From DG towards DQG, one inequality at a time: BeNH₂, (5e, 6o)

The model geometry is planar C2v, with these bond lengths in Å: Be–N 1.51; each N–H 1.02. Angle: H1–N–H2 109°. H is the Coulomb Hamiltonian of 5 electrons in the 6 natural orbitals of a ²A₁ CASSCF/cc-pVDZ solution, with 4 inner orbitals (3 a₁, 1 b₂) kept full. This finite model is defined by its integrals in double precision, and its lower bounds say nothing about the continuum.

Orbitals (C2v labels; main atomic weights):
1 (a₁): σ(Be–N); N 2p 57%, N 2s 26%
2 (b₁): N 2pπ
3 (a₁): on Be; Be 2s 72%, Be 2p 23%
4 (b₁): π*(Be–N); Be 2p 57%, N 2p 9%, non-valence 34%
5 (a₁): σ*(Be–N); Be 2p 57%, Be 2s 13%, non-valence 19%
6 (b₂): σ*(N–H); H 1s 36%, N 2p 24%, non-valence 34%

The determinant Φ with occupations |221000⟩ and unpaired spins up lies at −70.2446 hartree. E is H's lowest doublet eigenvalue, in millihartree (mEh) from there, and −E will be called the correlation energy. Starting from the DG lower bound, how much does each short violated inequality of type Q buy?

Energy bounds are rounded outwards (lower ones down, upper ones up). The gaps and percentages that follow come from the printed numbers.

⟨H⟩ is linear in the one- and two-electron density matrices (the moments), so its minimum under conditions that every state obeys is a lower bound, here certified in interval arithmetic. The minimizing moments are called the optimum. With annihilators a, occupations n = a†a and their total N, ⟨B†B⟩ ≥ 0 for any linear combination B of monomials aa (D), a†a† (Q) or a†a (G). With S_z = S = 1/2, the sum rules are ⟨X(N↑ − 3)⟩ = ⟨X(N↓ − 2)⟩ = ⟨XS₊⟩ = 0 for X = 1 or a†a.

Full CI (59 ²A₁ functions) gives a state Ψ with the leading weights |221000⟩ 0.976, |201200⟩ 0.0082, |111110⟩ 0.0077, |021020⟩ 0.0036, |021002⟩ 0.0020, |112100⟩ 0.00066 and occupations 1.979, 1.974, 1.001, 0.026, 0.017, 0.004. Ψ proves E ≤ −46.847 and is numerically exact, so a lower bound's gap to that is its own slack. DG gives E ≥ −50.043, a gap of 6.8% of the correlation energy, and DQG gives E ≥ −48.808 (4.2%, in 0.1 s). Each step below finds a few monomials that expose a violation in the last optimum, imposes the condition on all their combinations (a small block of its matrix), and minimizes again. Progress is given as a share of the way from DG to DQG. Moments are uncertified, and those of the DG optimum include the occupations 1.979, 1.969, 1.000, 0.028, 0.018, 0.006.

Step 1. The optimum violates Q on orbitals 1 [σ(Be–N)], 2 [N 2pπ] and 4 [π*(Be–N)]. Take B₁ = a†₄↑a†₄↓, B₂ = a†₂↑a†₂↓ and B₃ = a†₁↑a†₁↓.
rounded mean of | Ψ | DG
B₁†B₁ = (1−n₄↑)(1−n₄↓) = 1 − n₄↑ − n₄↓ + n₄↑n₄↓ | 0.9826 | 0.9829
B₂†B₂ = (1−n₂↑)(1−n₂↓) = 1 − n₂↑ − n₂↓ + n₂↑n₂↓ | 0.0086 | 0.0095
B₃†B₃ = (1−n₁↑)(1−n₁↓) = 1 − n₁↑ − n₁↓ + n₁↑n₁↓ | 0.0063 | 0.0062
B₁†B₂ = a₄↓a₄↑a†₂↑a†₂↓ = a†₂↑a†₂↓a₄↓a₄↑ | −0.0902 | −0.1002
B₁†B₃ = a₄↓a₄↑a†₁↑a†₁↓ = a†₁↑a†₁↓a₄↓a₄↑ | −0.0136 | −0.0308
B₂†B₃ = a₂↓a₂↑a†₁↑a†₁↓ = a†₁↑a†₁↓a₂↓a₂↑ | 0.0024 | −0.0010
For B = B₁ + 7B₂ + 4B₃, the last column gives ⟨B†B⟩ = 0.9829 + 49×0.0095 + 16×0.0062 − 14×0.1002 − 8×0.0308 − 56×0.0010 = −0.1576, against 0.2676 in Ψ. Then E ≥ −49.844, up by 0.199, and 16% of the way.

Step 2. The optimum violates Q on orbitals 1 [σ(Be–N)], 5 [σ*(Be–N)] and 6 [σ*(N–H)]. Take B₁ = a†₆↑a†₆↓, B₂ = a†₅↑a†₅↓ and B₃ = a†₁↑a†₁↓.
rounded mean of | Ψ | after step 1
B₁†B₁ = (1−n₆↑)(1−n₆↓) = 1 − n₆↑ − n₆↓ + n₆↑n₆↓ | 0.9980 | 0.9970
B₂†B₂ = (1−n₅↑)(1−n₅↓) = 1 − n₅↑ − n₅↓ + n₅↑n₅↓ | 0.9875 | 0.9876
B₃†B₃ = (1−n₁↑)(1−n₁↓) = 1 − n₁↑ − n₁↓ + n₁↑n₁↓ | 0.0063 | 0.0062
B₁†B₂ = a₆↓a₆↑a†₅↑a†₅↓ = a†₅↑a†₅↓a₆↓a₆↑ | 0.0028 | 0.0037
B₁†B₃ = a₆↓a₆↑a†₁↑a†₁↓ = a†₁↑a†₁↓a₆↓a₆↑ | −0.0441 | −0.0533
B₂†B₃ = a₅↓a₅↑a†₁↑a†₁↓ = a†₁↑a†₁↓a₅↓a₅↑ | −0.0605 | −0.0657
For B = B₁ + B₂ + 14B₃, the last column gives ⟨B†B⟩ = 0.9970 + 0.9876 + 196×0.0062 + 2×0.0037 − 28×0.0533 − 28×0.0657 = −0.1248, against 0.2971 in Ψ. Then E ≥ −49.772, up by 0.072, and 22% of the way.

Step 3. The optimum violates Q on orbitals 1 [σ(Be–N)], 3 [on Be] and 4 [π*(Be–N)]. Take B₁ = a†₁↑a†₄↑ and B₂ = a†₃↑a†₄↑.
rounded mean of | Ψ | after step 2
B₁†B₁ = (1−n₁↑)(1−n₄↑) = 1 − n₁↑ − n₄↑ + n₁↑n₄↑ | 0.00843 | 0.00681
B₂†B₂ = (1−n₃↑)(1−n₄↑) = 1 − n₃↑ − n₄↑ + n₃↑n₄↑ | 0.00033 | 0.00019
B₁†B₂ = −(1 − n₄↑)a†₃↑a₁↑ | 0.00160 | 0.00133
In the last column the cross term's size exceeds the Cauchy–Schwarz limit √(0.00681×0.00019) = 0.00114. For B = B₁ − 4B₂, ⟨B†B⟩ = 0.00681 + 16×0.00019 − 8×0.00133 = −0.00079, against 0.00091 in Ψ. Then E ≥ −49.772, with no visible gain.

Step 4. The optimum violates Q on orbitals 1 [σ(Be–N)], 3 [on Be], 4 [π*(Be–N)] and 5 [σ*(Be–N)]. Take B₁ = a†₄↑a†₅↑, B₂ = a†₁↑a†₄↑ and B₃ = a†₃↑a†₄↑.
rounded mean of | Ψ | after step 3
B₁†B₁ = (1−n₄↑)(1−n₅↑) = 1 − n₄↑ − n₅↑ + n₄↑n₅↑ | 0.979349 | 0.978380
B₂†B₂ = (1−n₁↑)(1−n₄↑) = 1 − n₁↑ − n₄↑ + n₁↑n₄↑ | 0.008429 | 0.006778
B₃†B₃ = (1−n₃↑)(1−n₄↑) = 1 − n₃↑ − n₄↑ + n₃↑n₄↑ | 0.000331 | 0.000256
B₁†B₂ = (1 − n₄↑)a†₁↑a₅↑ | 0.002388 | 0.004983
B₁†B₃ = (1 − n₄↑)a†₃↑a₅↑ | −0.003032 | −0.002999
B₂†B₃ = −(1 − n₄↑)a†₃↑a₁↑ | 0.001603 | 0.001318
For B = B₁ − 30B₂ + 151B₃, the last column gives ⟨B†B⟩ = 0.978380 + 900×0.006778 + 22801×0.000256 − 60×0.004983 − 302×0.002999 − 9060×0.001318 = −0.230122, against 0.530456 in Ψ. Then E ≥ −49.772, with no visible gain.

At step 4, withdrawing the block of step 1, 2, 3 or 4 would cost 0.127, 0.070, under 0.001 or under 0.001 mEh. After step 4 the search finds nothing more to add. After step 4, the whole matrix still has an eigenvalue of −0.0054 in Q.